Free fermions in disguise: an open chain of eight spins with multi-spin terms

Each site has a spin ½ with Pauli matrices X, Y, Z, and a string is a product of these. Enclose the lowest eigenvalue E₀ of
  (a) H = −X₁ − 3Z₁X₂ − Z₁Z₂X₃ − Z₂Z₃X₄ − Z₄X₅ − 3Z₄Z₅X₆ − 2Z₄Z₅Z₆X₇ − Z₇X₈
  (b) H = −X₁ − Z₁X₂ − Z₁Z₂X₃ − Z₂Z₃X₄ − Z₄X₅ − Z₄Z₅X₆ − Z₄Z₅Z₆X₇ − Z₇X₈
  (c) H = −2X₁ − Z₁X₂ − 2Z₁Z₂X₃ − Z₂Z₃X₄ − 3Z₄X₅ − 3Z₄Z₅X₆ − 2Z₄Z₅Z₆X₇ − 2Z₇X₈
  (d) H = −X₁ − 2Z₁X₂ − 3Z₁Z₂X₃ − 3Z₂Z₃X₄ − 2Z₄X₅ − Z₄Z₅X₆ − 3Z₄Z₅Z₆X₇ − Z₇X₈

Bounds, including intermediate ones, are rounded outwards (lower ones down, upper ones up). Percentages come from the rounded numbers as printed.

(a) A sum Σ aP of mutually anticommuting strings squares to Σ a², so it is at least −√(Σ a²). Splitting the terms into such groups,
  −X₁ − 3Z₁X₂ − Z₁Z₂X₃ ≥ −√(1 + 9 + 1) = −√11
  −Z₂Z₃X₄ − Z₄X₅ − 3Z₄Z₅X₆ − 2Z₄Z₅Z₆X₇ ≥ −√(1 + 1 + 9 + 4) = −√15
  −Z₇X₈ ≥ −1
and E₀ ≥ −1 − √11 − √15 ≥ −8.1897.

Among earlier terms, the j-th anticommutes with just those from number k on, where k = 1, 1, 2, 4, 4, 4, 7 for j = 2 to 8. As k never falls, the anticommutation graph is a unit interval graph, with no claw and no chordless cycle beyond triangles. By the theorem of Fendley and of Elman, Chapman and Flammia, the levels are then all the sums Σ ±ε, where the 1/ε² are the roots of Q(u), the sum over commuting subsets of terms of Π(−u·coefficient²). Let Qⱼ be Q for the first j terms. A subset either omits the j-th term or omits its neighbours. From Q₀ = 1,
  Q₁ = Q₀ − uQ₀ = 1 − u
  Q₂ = Q₁ − 9uQ₀ = 1 − 10u
  Q₃ = Q₂ − uQ₀ = 1 − 11u
  Q₄ = Q₃ − uQ₁ = 1 − 12u + u²
  Q₅ = Q₄ − uQ₃ = 1 − 13u + 12u²
  Q₆ = Q₅ − 9uQ₃ = 1 − 22u + 111u²
  Q₇ = Q₆ − 4uQ₃ = 1 − 26u + 155u²
  Q₈ = Q₇ − uQ₆ = 1 − 27u + 177u² − 111u³
So x = ε² is a root of x³ − 27x² + 177x − 111:
  0.83 < ε < 0.84, where it goes from about −1.6 to 0.80
  3.06 < ε < 3.07, where it goes from about 0.050 to −4.0
  4.11 < ε < 4.12, where it goes from about −5.3 to 4.8

Hence E₀ ≥ −0.84 − 3.07 − 4.12 = −8.03 and E₀ ≤ −8.000, with a gap of at least 1.66 to the next distinct level. Numerically (uncertified) E₀ ≈ −8.0120, so the first bound was 2.2% too low.

(b) Grouping the terms,
  −X₁ − Z₁X₂ − Z₁Z₂X₃ ≥ −√(1 + 1 + 1) = −√3
  −Z₂Z₃X₄ − Z₄X₅ − Z₄Z₅X₆ − Z₄Z₅Z₆X₇ ≥ −√(1 + 1 + 1 + 1) = −2
  −Z₇X₈ ≥ −1
and E₀ ≥ −3 − √3 ≥ −4.7321.

From Q₀ = 1,
  Q₁ = Q₀ − uQ₀ = 1 − u
  Q₂ = Q₁ − uQ₀ = 1 − 2u
  Q₃ = Q₂ − uQ₀ = 1 − 3u
  Q₄ = Q₃ − uQ₁ = 1 − 4u + u²
  Q₅ = Q₄ − uQ₃ = 1 − 5u + 4u²
  Q₆ = Q₅ − uQ₃ = 1 − 6u + 7u²
  Q₇ = Q₆ − uQ₃ = 1 − 7u + 10u²
  Q₈ = Q₇ − uQ₆ = 1 − 8u + 16u² − 7u³
So x = ε² is a root of x³ − 8x² + 16x − 7:
  0.78 < ε < 0.79, where it goes from about −0.0016 to 0.11
  1.49 < ε < 1.5, where it goes from about 0.033 to −0.11
  2.27 < ε < 2.28, where it goes from about −0.15 to 0.47

Hence E₀ ≥ −0.79 − 1.5 − 2.28 = −4.57 and E₀ ≤ −4.540, with a gap of at least 1.56 to the next distinct level. Numerically E₀ ≈ −4.5450, so the first bound was 4.1% too low.

(c) Grouping the terms,
  −2X₁ − Z₁X₂ − 2Z₁Z₂X₃ ≥ −√(4 + 1 + 4) = −3
  −Z₂Z₃X₄ − 3Z₄X₅ − 3Z₄Z₅X₆ − 2Z₄Z₅Z₆X₇ ≥ −√(1 + 9 + 9 + 4) = −√23
  −2Z₇X₈ ≥ −2
and E₀ ≥ −5 − √23 ≥ −9.7959.

From Q₀ = 1,
  Q₁ = Q₀ − 4uQ₀ = 1 − 4u
  Q₂ = Q₁ − uQ₀ = 1 − 5u
  Q₃ = Q₂ − 4uQ₀ = 1 − 9u
  Q₄ = Q₃ − uQ₁ = 1 − 10u + 4u²
  Q₅ = Q₄ − 9uQ₃ = 1 − 19u + 85u²
  Q₆ = Q₅ − 9uQ₃ = 1 − 28u + 166u²
  Q₇ = Q₆ − 4uQ₃ = 1 − 32u + 202u²
  Q₈ = Q₇ − 4uQ₆ = 1 − 36u + 314u² − 664u³
So x = ε² is a root of x³ − 36x² + 314x − 664:
  1.77 < ε < 1.78, where it goes from about −2.9 to 1.3
  2.95 < ε < 2.96, where it goes from about 1.2 to −3.8
  4.91 < ε < 4.92, where it goes from about −5.6 to 26

Hence E₀ ≥ −1.78 − 2.96 − 4.92 = −9.66 and E₀ ≤ −9.630, with a gap of at least 3.54 to the next distinct level. Numerically E₀ ≈ −9.6411, so the first bound was 1.6% too low.

(d) Grouping the terms,
  −X₁ − 2Z₁X₂ − 3Z₁Z₂X₃ ≥ −√(1 + 4 + 9) = −√14
  −3Z₂Z₃X₄ − 2Z₄X₅ − Z₄Z₅X₆ − 3Z₄Z₅Z₆X₇ ≥ −√(9 + 4 + 1 + 9) = −√23
  −Z₇X₈ ≥ −1
and E₀ ≥ −1 − √14 − √23 ≥ −9.5375.

From Q₀ = 1,
  Q₁ = Q₀ − uQ₀ = 1 − u
  Q₂ = Q₁ − 4uQ₀ = 1 − 5u
  Q₃ = Q₂ − 9uQ₀ = 1 − 14u
  Q₄ = Q₃ − 9uQ₁ = 1 − 23u + 9u²
  Q₅ = Q₄ − 4uQ₃ = 1 − 27u + 65u²
  Q₆ = Q₅ − uQ₃ = 1 − 28u + 79u²
  Q₇ = Q₆ − 9uQ₃ = 1 − 37u + 205u²
  Q₈ = Q₇ − uQ₆ = 1 − 38u + 233u² − 79u³
So x = ε² is a root of x³ − 38x² + 233x − 79:
  0.59 < ε < 0.6, where it goes from about −2.5 to 0.0019
  2.68 < ε < 2.69, where it goes from about 4.7 to −3.8
  5.51 < ε < 5.52, where it goes from about −47 to 30

Hence E₀ ≥ −0.6 − 2.69 − 5.52 = −8.81 and E₀ ≤ −8.780, with a gap of at least 1.18 to the next distinct level. Numerically E₀ ≈ −8.8017, so the first bound was 8.4% too low.